The order of the low levels of LiHeH₂⁵⁺ (triangle with a tail, R = 1.25 bohr)

Two electrons move in the continuum around fixed nuclei: H(1), H(2) and Li form an equilateral triangle of side R, and He is a distance R beyond Li, on the line from the triangle's centre, where R = 1.25. In atomic units Ĥ = h₁ + h₂ + 1/r₁₂, with h = −∇²/2 − 1/r_H(1) − 1/r_H(2) − 3/r_Li − 2/r_He. Energies omit the nuclear repulsion, 1/1.25 + 2·3/1.25 + 6/1.25 + 2·2/2.415 ≈ 12.056. The point group is C2v, with H(1) at (0, 0.63, −1.13), H(2) at (0, −0.63, −1.13), Li at (0, 0, −0.05) and He at (0, 0, 1.20). Levels are numbered 1¹A₁, 2¹A₁, … in each sector. How much of their order can be proved?

Bounds are rounded outwards (lower ones down, upper ones up). Gaps come from the printed numbers.

The states of h below −1.16 are counted by the eigenvalues above 1 of its Birman–Schwinger kernel. Expanding that in 2024 Sturmians, with a bound on the rest, shows that eigenvalue number 31 is at most 0.975, so there are only 30: 13×a₁ + 7×b₂ + 7×b₁ + 3×a₂. Gaussian orbitals |i⟩ approximate those, and 6×a₁ + 3×b₂ + 3×b₁ + a₂ more allow for correlation. Bounds on their residuals prove h ≥ Σ eᵢ|i⟩⟨i| − 1.16(1 − P), where P projects on all 43. These are the main ones used below, with their radius about the centre of charge, their mean inverse distance from each kind of centre (which shows where they sit) and their e:

orbital | √⟨r²⟩ | ⟨1/r_H(1)⟩ | ⟨1/r_Li⟩ | ⟨1/r_He⟩ | e
1a₁ | 0.586 | 0.80 | 2.97 | 0.84 | −7.727
2a₁ | 1.27 | 0.56 | 0.98 | 1.98 | −5.043
3a₁ | 1.45 | 1.15 | 1.09 | 0.65 | −4.028
1b₂ | 1.31 | 0.83 | 0.98 | 0.62 | −3.767
1b₁ | 1.3 | 0.64 | 0.99 | 0.68 | −3.587
4a₁ | 1.7 | 0.57 | 0.77 | 0.75 | −2.768
2b₂ | 1.8 | 0.76 | 0.68 | 0.67 | −2.710
2b₁ | 1.9 | 0.57 | 0.63 | 0.66 | −2.471
5a₁ | 2.3 | 0.48 | 0.63 | 0.69 | −2.310

Without repulsion a configuration has its bare energy, the sum of its e. A state with an electron outside P is only known to lie above −7.727 − 1.16 = −8.887, a ceiling on every bound from these orbitals. Bazley's projection restores part of the repulsion: by Cauchy–Schwarz, 1/r₁₂ is at least the operator that is (Q r₁₂ Q)⁻¹ on a set Q of configurations and 0 elsewhere, so that replacement lowers every level. Here Q holds all 1849 products, and the true Ĥ in the same space gives upper bounds (24 s). Each gap is relative to the level's distance below the one-electron ion at −7.723.

level | leading configuration (uncertified) | its bare energy | lower | upper | gap
1¹A₁ | (1a₁)² 96% | −7.727 − 7.727 = −15.454 | −13.876 | −13.745 | 2.2%
1³A₁ | 1a₁ 2a₁ 99% | −7.727 − 5.043 = −12.770 | −11.990 | −11.969 | 0.49%
2¹A₁ | 1a₁ 2a₁ 97% | −7.727 − 5.043 = −12.770 | −11.825 | −11.776 | 1.2%
2³A₁ | 1a₁ 3a₁ 99% | −7.727 − 4.028 = −11.755 | −11.013 | −10.989 | 0.73%
3¹A₁ | 1a₁ 3a₁ 94% | −7.727 − 4.028 = −11.755 | −10.851 | −10.778 | 2.4%
1³B₂ | 1a₁ 1b₂ 98% | −7.727 − 3.767 = −11.494 | −10.699 | −10.679 | 0.68%
1¹B₂ | 1a₁ 1b₂ 96% | −7.727 − 3.767 = −11.494 | −10.596 | −10.555 | 1.4%
1³B₁ | 1a₁ 1b₁ 98% | −7.727 − 3.587 = −11.314 | −10.517 | −10.500 | 0.61%
1¹B₁ | 1a₁ 1b₁ 95% | −7.727 − 3.587 = −11.314 | −10.413 | −10.377 | 1.4%
3³A₁ | 1a₁ 4a₁ 96% | −7.727 − 2.768 = −10.495 | −9.863 | −9.846 | 0.80%
4¹A₁ | 1a₁ 4a₁ 91% | −7.727 − 2.768 = −10.495 | −9.837 | −9.810 | 1.3%
2³B₂ | 1a₁ 2b₂ 98% | −7.727 − 2.710 = −10.437 | −9.819 | −9.795 | 1.2%
2¹B₂ | 1a₁ 2b₂ 97% | −7.727 − 2.710 = −10.437 | −9.810 | −9.782 | 1.4%
2³B₁ | 1a₁ 2b₁ 97% | −7.727 − 2.471 = −10.198 | −9.619 | −9.602 | 0.90%
2¹B₁ | 1a₁ 2b₁ 97% | −7.727 − 2.471 = −10.198 | −9.613 | −9.594 | 1.0%
4³A₁ | 1a₁ 5a₁ 93% | −7.727 − 2.310 = −10.037 | −9.526 | −9.509 | 0.95%
5¹A₁ | 1a₁ 5a₁ 86% | −7.727 − 2.310 = −10.037 | −9.484 | −9.451 | 1.9%

The same calculation puts every other level at −9.377 or above, so exactly 9·1 + 8·3 = 33 states lie lower, counting each level's spin and spatial degeneracy. The proved order is 1¹A₁ < 1³A₁ < 2¹A₁ < 2³A₁ < 3¹A₁ < 1³B₂ < 1¹B₂ < 1³B₁ < 1¹B₁ < 3³A₁ < {4¹A₁, 2³B₂, 2¹B₂} < {2³B₁, 2¹B₁} < 4³A₁ < 5¹A₁, with overlapping enclosures in braces.

Separate Temple–Lehmann bounds with correlated Gaussians narrow 1¹A₁ to [−13.7542450, −13.7542077], 1³A₁ to [−11.970781, −11.970637] and 1³B₂ to [−10.681770, −10.681336].

Where one configuration makes up at least half of both a triplet and a singlet of the same symmetry, the best of these enclosures test Hund's rule. The means are those of the pure configuration in each spin:

configuration | levels | ⟨r₁₂⟩ | ⟨1/r₁₂⟩ | singlet − triplet | lower level
1a₁ 2a₁ | 1³A₁, 2¹A₁ | 1.41, 1.24 | 0.810, 1.03 | [0.145637, 0.194781] | triplet
1a₁ 3a₁ | 2³A₁, 3¹A₁ | 1.48, 1.40 | 0.776, 1.02 | [0.138, 0.235] | triplet
1a₁ 1b₂ | 1³B₂, 1¹B₂ | 1.39, 1.26 | 0.842, 1.02 | [0.085336, 0.126770] | triplet
1a₁ 1b₁ | 1³B₁, 1¹B₁ | 1.39, 1.26 | 0.848, 1.03 | [0.087, 0.140] | triplet
1a₁ 4a₁ | 3³A₁, 4¹A₁ | 1.72, 1.70 | 0.675, 0.749 | [0.009, 0.053] | triplet
1a₁ 2b₂ | 2³B₂, 2¹B₂ | 1.74, 1.73 | 0.659, 0.687 | [−0.015, 0.037] | undecided
1a₁ 2b₁ | 2³B₁, 2¹B₁ | 1.86, 1.85 | 0.620, 0.639 | [−0.011, 0.025] | undecided
1a₁ 5a₁ | 4³A₁, 5¹A₁ | 2.25, 2.22 | 0.558, 0.643 | [0.025, 0.075] | triplet